Gap of a frustration-free condensate with 3 modes

N bosons with annihilators a, b, c have the Hamiltonian H/N, where H = 2B₁†B₁ + 3B₂†B₂ + 3B₃†B₃ + B₄†B₄ + 3B₅†B₅ and
B₁ = a² − ab
B₂ = a² − 2bc
B₃ = ab − 2ac
B₄ = ab − b²
B₅ = b² − 2bc
Bound the least nonzero level Δ as N → ∞.

All bounds are rounded outwards (lower ones down, upper ones up). The percentage width comes from the printed bounds.

H is a sum of positive terms hᵢⱼ, one for each pair of particles. On monomials in the creation operators it acts by differentiation, and is an integer matrix. Two particles: H = [[10,−2,0,0,−6], [−4,6,−6,−2,0], [0,−6,12,0,0], [0,−1,0,8,−6], [−12,0,0,−12,24]] on a²,ab,ac,b²,bc; and H = 0 on any other pair. So a pair term has norm at most 30.759.

Upper bounds. A condensate φ on which every B vanishes has zero energy. Move one boson to an eigenvector of the weighted sum of ∇B∇Bᵀ/|φ|². That state is an eigenstate of H/N up to an error of order 1/√N, so each nonzero eigenvalue x is at least Δ. For example, by amplitudes a:b:c,
0:0:1 has [[12,0,0], [0,24,0], [0,0,0]], x(x − 12)(x − 24) = 0, so Δ ≤ 12.
2:2:1 has [[20,−12,−16], [−12,16,−8], [−16,−8,48]]/3, x(x² − 28x + 176) = 0, so Δ ≤ 14 − 2√5 ≤ 9.5279.

Lower bounds. H² sums products of pair terms that coincide (≥ 0), share one particle (T) or are disjoint (R ≥ 0). If T + tR ≥ κH for n particles and some fixed t, averaging over the n-subsets of N particles gives T + tR(n − 3)/(N − 3) ≥ κH(N − 2)/(n − 2). For large N the left side is at most H², so Δ ≥ κ/(n − 2). For n = 3, κ is the least generalized eigenvalue away from the zero mode. On the class of connected states on which H acts:
a³,a²b,a²c,ab²,abc,ac²,b³,b²c,bc²: H = [[30,−4,0,0,−6,0,0,0,0], [−12,22,−12,−6,0,0,0,−12,0], [0,−12,34,0,−2,0,0,0,−12], [0,−6,0,20,−12,0,−6,0,0], [−36,0,−4,−24,42,−12,0,−2,0], [0,0,0,0,−6,24,0,0,0], [0,0,0,−2,0,0,24,−12,0], [0,−12,0,0,−1,0,−36,56,−12], [0,0,−12,0,0,0,0,−12,48]], T = [[624,−144,48,92,−228,72,0,60,0], [−432,512,−456,−160,132,0,240,−528,288], [144,−456,912,108,−120,0,0,216,−576], [276,−160,108,434,−444,144,−180,96,0], [−1368,264,−240,−888,1368,−576,180,−168,0], [216,0,0,144,−288,288,0,0,0], [0,80,0,−60,30,0,606,−576,144], [180,−528,216,96,−84,0,−1728,2280,−864], [0,288,−576,0,0,0,432,−864,1152]], κ = 6.246
So Δ ≥ 6.24.

Lower bounds on Δ as n grows. Knabe's version uses only the n-particle gap ε and the pair term's norm, and the other columns are κ/(n − 2):
n | largest matrix | gap ε of H ≥ | Knabe (ε − 30.759)/(n − 2) | t = 0 | t = 1 | t = 100 | seconds
3 | 9 | 12.27 | none | 6.24 | 6.24 | 6.24 | 0.02
4 | 14 | 24.38 | none | 6.97 | 8.04 | 9.41 | 0.02
5 | 20 | 35.94 | 1.727 | 7.39 | 8.62 | 9.503 | 0.02
7 | 35 | 55.3 | 4.9082 | 7.71 | 8.96 | 9.5193 | 0.03
10 | 65 | 84.02 | 6.65 | 7.82 | 9.16 | 9.5230 | 0.04
15 | 135 | 131.7 | 7.76 | 7.86 | 9.29 | 9.5250 | 0.08
25 | 350 | 227 | 8.53 | 7.87 | 9.39 | 9.5262 | 0.7

So 9.5262 ≤ Δ ≤ 9.5279, a width of 0.018% of the upper bound. A worst state (uncertified) at n = 25, t = 100 has mean composition 44:45:11%, against 44:44:11% (100% in all before rounding) for the best condensate above.